Weighted cluster bounds for the extended Hubbard model on the distorted diamond chain at n = 1

Spin-½ electrons move on an infinite one-dimensional lattice with sites A, B and C in each cell. Each cell's bonds, with the far end's cell offset in brackets, are of two types:
  α (strong sides): A–B, C–A(1), with t = 1, V = 2
  β (weak sides): A–C, B–A(1), with t = 0.3, V = 0.6
Coordination numbers are 4 for A, and 2 for B and C.

  H = Σ_bonds [−t T_ij + V q_i q_j] + Σ_sites (U/2) q_i²,

with T_ij = Σ_σ (c†_iσ c_jσ + h.c.) and q_i = n_i − 1. Here U = 12. There is n = 1 electron per site, and e is the ground-state energy per site. How well do clusters of 2 to 7 sites bound e from below?

Bounds are rounded outwards (lower ones down, upper ones up), and levels are rounded down unless marked “about”. Unless stated otherwise, gaps and percentages come from the printed numbers.

Single bonds. Sharing each site's terms equally among its bonds writes H as a sum of two-site operators h.
  α, 2 per cell (1 = A, 2 = B): h = −T_12 + 2 q_1 q_2 + 1.5 q_1² + 3 q_2². Its covalent and even ionic singlets form [[0, −2], [−2, 2.5]]. With N = 0 to 4 electrons the lowest levels are 6.5, 1, 1.25 − 0.25√89 ≥ −1.1085, 1 and 6.5.
  β, 2 per cell (1 = A, 2 = C): h = −0.3 T_12 + 0.6 q_1 q_2 + 1.5 q_1² + 3 q_2². Its covalent and even ionic singlets form [[0, −0.6], [−0.6, 3.9]]. The levels are 5.1, 2.25 − 0.15√29 ≥ 1.4422, 1.95 − 0.15√185 ≥ −0.0903, 2.25 − 0.15√29 ≥ 1.4422 and 5.1.
The minima add, so e ≥ [2 × (−1.1085) + 2 × (−0.0903)]/3 = −0.7992.

Upper bounds come from trial states. Uncorrelated sites, filled at random so as to minimize just the on-site terms, have energy 0. A Hartree–Fock state (local spins up to 0.49, a net spin of 0.17 per site) gives e ≤ −0.14250. Matrix-product states of bond dimension 16 and 40 give e ≤ −0.19818 and −0.19819, the last with Sᶻ = 1/2 per cell. A gap is the distance from a lower bound to −0.19819, relative to the energy 0.19819 gained over the uncorrelated sites.

Anderson's clusters. Averaging a ground state over the lattice's symmetries keeps its energy and gives equivalent terms equal means. The equivalent sites are B ~ C. So if a cluster operator h has the same total coefficient, for each type of term, as one cell of H, then 3e = ⟨h⟩, which is at least the lowest level λ of h over all sectors of particle number and Sᶻ. Particle–hole symmetry makes a chemical potential unnecessary. A cluster's means refer to the lowest state of h, or to a mixture if there are several. The table gives the lower bound on e when each total is shared equally, and when the shares are optimized. Sites are named by position, so B1 is site B of cell 1.
row | sites | shape | bonds | largest sector | equal weights | optimized | gap | seconds
(a) | A0 B0 C0 | path | 1α 1β | 9 | −0.56354 | −0.38028 | 92% | <0.1
(b) | A0 B0 A1 | path | 1α 1β | 9 | −0.44449 | −0.36772 | 86% | <0.1
(c) | A0 B0 C0 A1 | 4-ring | 2α 2β | 36 | −0.35923 | −0.35923 | 81% | <0.1
(d) | A0 B0 C0 A1 B1 | 4-ring, one dangling site | 3α 2β | 100 | −0.25624 | −0.20586 | 3.9% | 0.3
(e) | C0 A1 B1 C1 A2 B2 | 4-ring, two dangling sites | 4α 2β | 400 | −0.20655 | −0.20131 | 1.6% | 0.3
(f) | A0 B0 C0 A1 B1 C1 | 4-ring, two dangling sites | 3α 3β | 400 | −0.30093 | −0.20213 | 2.0% | 1
(g) | A0 B0 C0 A1 B1 C1 A2 | two 4-rings | 4α 4β | 1225 | −0.27994 | −0.20038 | 1.1% | 2
With equal weights (f) and (g) each lose to some smaller cluster. Optimized, (d) with 5 sites beats every equal-weight row.

Number the sites as listed, from 1. Row (a) has bonds α 12, β 13. Its optimized weights round to
  h = −2 T_12 − 0.6 T_13 + 6 q_1² + 12.02 q_2² − 0.02 q_3² + 4 q_1 q_2 + 1.2 q_1 q_3.
With 0, 1, 2, … electrons the lowest levels are about 23.20, 6.46, −1.143, −1.141, −1.143, 6.46, 23.20. The proved minimum gives e ≥ −1.14292/3 ≥ −0.38098. A separate certificate, not shown, has less rounded coefficients, and its own minimum over all particle numbers gives −0.38028.

Row (d) has bonds α 12 34 45, β 13 24. Its optimized weights round to
  h = −0.06 T_12 − T_34 − 0.94 T_45 − 0.18 T_13 − 0.42 T_24 + 6 q_4² + 3.09 q_2² + 8.1 q_3² + 0.81 q_5² + 2.54 q_1 q_2 + 4.09 q_3 q_4 − 2.63 q_4 q_5 + 2.2 q_1 q_3 − q_2 q_4.
The levels are about 23.20, 8.68, 3.94, 0.14, −0.610, −0.618, −0.610, 0.14, 3.94, 8.68, 23.20. The proved minimum gives e ≥ −0.61787/3 ≥ −0.20596. A separate certificate with less rounded coefficients gives −0.20586.

Row (e) has bonds α 12 23 45 56, β 24 35. Its optimized weights round to
  h = −0.98(T_12 + T_56)/2 − 1.02(T_23 + T_45)/2 − 0.6(T_24 + T_35)/2 + 6(q_2² + q_5²)/2 + 0.07(q_1² + q_6²)/2 + 11.93(q_3² + q_4²)/2 − 3.7(q_1 q_2 + q_5 q_6)/2 + 7.7(q_2 q_3 + q_4 q_5)/2 + 1.2(q_2 q_4 + q_3 q_5)/2.
The levels are about 23.20, 12.65, 2.25, 0.67, −0.54, −0.574, −0.604, −0.574, −0.54, 0.67, 2.25, 12.65, 23.20. The proved minimum gives e ≥ −0.60396/3 = −0.20132. A separate certificate with less rounded coefficients gives −0.20131.

Row (g) has bonds α 12 34 45 67, β 13 24 46 57. In its certificate, h is the sum over rows of the coefficient times the average of the operators.
operators | equal share | mean at equal shares (uncertified) | optimized coefficient, rounded
T_ij on α bonds, total −2:
  T_12, T_67 | 1/2 | 0.89 | −0.025
  T_34, T_45 | 1/2 | 0.66 | −1.975
T_ij on β bonds, total −0.6:
  T_13, T_57 | 1/2 | 0.06 | −0.195
  T_24, T_46 | 1/2 | 0.06 | −0.405
q_i² on A, total 6:
  q_1², q_7² | 2/3 | 0.05 | −0.001
  q_4² | 1/3 | 0.08 | 6.001
q_i² on B and C, total 12:
  q_2², q_6² | 1/2 | 0.05 | 0.359
  q_3², q_5² | 1/2 | 0.04 | 11.641
q_i q_j on α bonds, total 4:
  q_1 q_2, q_6 q_7 | 1/2 | −0.05 | 0.132
  q_3 q_4, q_4 q_5 | 1/2 | −0.04 | 3.868
q_i q_j on β bonds, total 1.2:
  q_1 q_3, q_5 q_7 | 1/2 | −0.001 | 2.417
  q_2 q_4, q_4 q_6 | 1/2 | −0.001 | −1.217
The levels are about 23.20, 12.98, 4.51, −0.13, −0.36, −0.599, −0.601, −0.601, −0.601, −0.599, −0.36, −0.13, 4.51, 12.98, 23.20. The proved minimum gives e ≥ −0.60127/3 ≥ −0.20043. A separate certificate with less rounded coefficients gives −0.20038. Equal weights let ⟨T_12⟩ exceed ⟨T_34⟩ by 0.23, and the optimum brings both to about 0.55.

Reweighting (g) gains 0.07956, or 97% of its gap at equal weights. By the unrounded bounds of separate runs, reweighting only q_i² gives 35% of that gain, only T_ij gives 9% and only q_i q_j gives 2%. Reweighting all but q_i² gives 41%, all but T_ij gives 67% and all but q_i q_j gives over 99%.

Result: −0.20038 ≤ e ≤ −0.19819, a gap of 1.1%. The lower bound comes from the separate certificate for row (g). The best mean-field energy found, −0.14250, is too high by 0.05569 to 0.05788.